How much charge puts LiHe⁴⁺'s 4fφ level at −0.5?

An electron in ℝ³ has H = −½Δ − λ(3/r_A + 2/r_B) in atomic units, with A and B fixed 3 apart. 4fφ is the lowest level with axial angular momentum 3. We enclose the coupling λ at which its energy is −0.5.

Bounds are rounded outwards (lower ones down, upper ones up), and the denominator ⟨P·WP⟩ is rounded down. Gaps come from the printed bounds.

Put ξ = (r_A+r_B)/3, η = (r_B−r_A)/3 and ψ = (x+iy)³e^(−1.5ξ)P(ξ,η), with AB along z. Times 2r_Ar_B, the equation becomes LP = λWP, with W = 15ξ + 3η ≥ 12 and
LP = −(ξ²−1)(P_ξξ − 3P_ξ) − 8ξ(P_ξ − 1.5P) − (1−η²)(P_ηη − 2.25P) + 8ηP_η.
L is symmetric for the weight [(ξ²−1)(1−η²)]³e^(−3ξ), under which ξ and η are independent, with ⟨ξ⟩ = 392/141, ⟨ξ²⟩ = 3559/423, ⟨ξ³⟩ = 3904/141, ⟨ξ⁴⟩ = 41815/423, ⟨η²⟩ = 1/9, ⟨η⁴⟩ = 1/33, ⟨η⁶⟩ = 5/429 and ⟨η⁸⟩ = 7/1287.

λ is the lowest eigenvalue of this problem, and Temple's bound needs a floor ρ under the second. The values of 1/λ are the eigenvalues of the attraction relative to −½Δ + 0.5. For one charge Z they are Z times 1/4 (once), 1/5, 1/6, …, from hydrogen's levels at m = 3. By Weyl's inequality, the sum's second is at most A's second plus B's first. So 1/λ₂ ≤ (3)(1/5) + (2)(1/4), and ρ = 10/11 will do. Adding the two top ones already gives λ ≥ 4/5.

L acts as
L(1) = 2.25 + 12ξ − 2.25η²,
L(η) = 10.25η + 12ξη − 2.25η³,
L(ξ) = −3 − 5.75ξ + 15ξ² − 2.25ξη²,
L(η²) = −2 + 20.25η² + 12ξη² − 2.25η⁴,
so P = 14 + ξ + 5η + 3η² has LP = 22.5 + 162.25ξ + 51.25η + 15ξ² + 60ξη + 29.25η² + 33.75ξη² − 11.25η³ − 6.75η⁴ and WP = 210ξ + 42η + 15ξ² + 78ξη + 15η² + 45ξη² + 9η³.
Then ⟨P·LP⟩/⟨P·WP⟩ ≈ 10798.90/12781.92, the mean, is between 0.84485 and 0.84486, so λ ≤ 0.84486. The residual f = LP − 0.84WP is
22.5 − 14.15ξ + 15.97η + 2.4ξ² − 5.52ξη + 16.65η² − 4.05ξη² − 18.81η³ − 6.75η⁴.
Averaged over η, f² is about 600.580 − 720.313ξ + 332.738ξ² − 70.0800ξ³ + 5.76000ξ⁴, and its exact coefficients give ⟨f²⟩ ≤ 26.6. The variance is at most ⟨f²/W⟩/⟨P·WP⟩, and W ≥ 12 puts that under 26.6/(12×12781.92) ≤ 0.000174. Temple's bound, mean − variance/(ρ − mean), is λ ≥ 0.84485 − 0.000174/(10/11 − 0.84486) ≥ 0.8421.

Goerisch's device recovers what W ≥ 12 wastes: for any polynomial w, ⟨f²/W⟩ ≤ 2⟨fw⟩ − ⟨Ww²⟩ + ⟨(f−Ww)²⟩/12. From 2.22 at w = 0, the best w of degrees (0,1) in ξ and η gives 1.18 (λ ≥ 0.84341), (1,2) gives 1.09 (λ ≥ 0.84352), (1,4) gives 1.02 (λ ≥ 0.84360), (2,6) gives 0.714 (λ ≥ 0.84398) and (4,8) gives 0.651 (λ ≥ 0.84405).

At w = 0, dropping any term but the 14 from 14 + ξ + 5η + 3η² leaves [0.821, 0.848] without 5η, [0.832, 0.846] without ξ and [0.8373, 0.8451] without 3η².

Lehmann's method maximizes Temple's bound over all P of given degrees in ξ and η, still with ρ = 10/11. The small w has the same degrees as P, and the large w, which the gap refers to, one more in ξ and two more in η. Each row raises whichever degree turns out to help more.
degrees | λ ≥ (small w) | λ ≥ (large w) | λ ≤ | gap/λ | time
(0,0) | 0.811 | 0.835 | 0.848 | 1.5% | 1 ms
(0,1) | 0.8317 | 0.8403 | 0.8458 | 0.65% | 2 ms
(1,1) | 0.8399 | 0.8432 | 0.8451 | 0.22% | 4 ms
(1,2) | 0.84409 | 0.84449 | 0.84480 | 0.037% | 7 ms
(2,2) | 0.844565 | 0.844697 | 0.844776 | 0.0094% | 20 ms
(2,3) | 0.844695 | 0.844735 | 0.844772 | 0.0044% | 20 ms
(3,3) | 0.8447533 | 0.8447625 | 0.8447699 | 0.00088% | 40 ms
(4,3) | 0.8447623 | 0.8447669 | 0.8447697 | 0.00033% | 70 ms
(4,4) | 0.8447673 | 0.8447683 | 0.8447696 | 0.00015% | 0.1 s

By scaling, charges 3 and 2 at the distance 3λ have the energy (−0.5)/λ². By the virial theorem, distance times energy falls as they part, so LiHe⁴⁺ at 3 has 4fφ below (−0.5)/0.84477 ≤ −0.5918.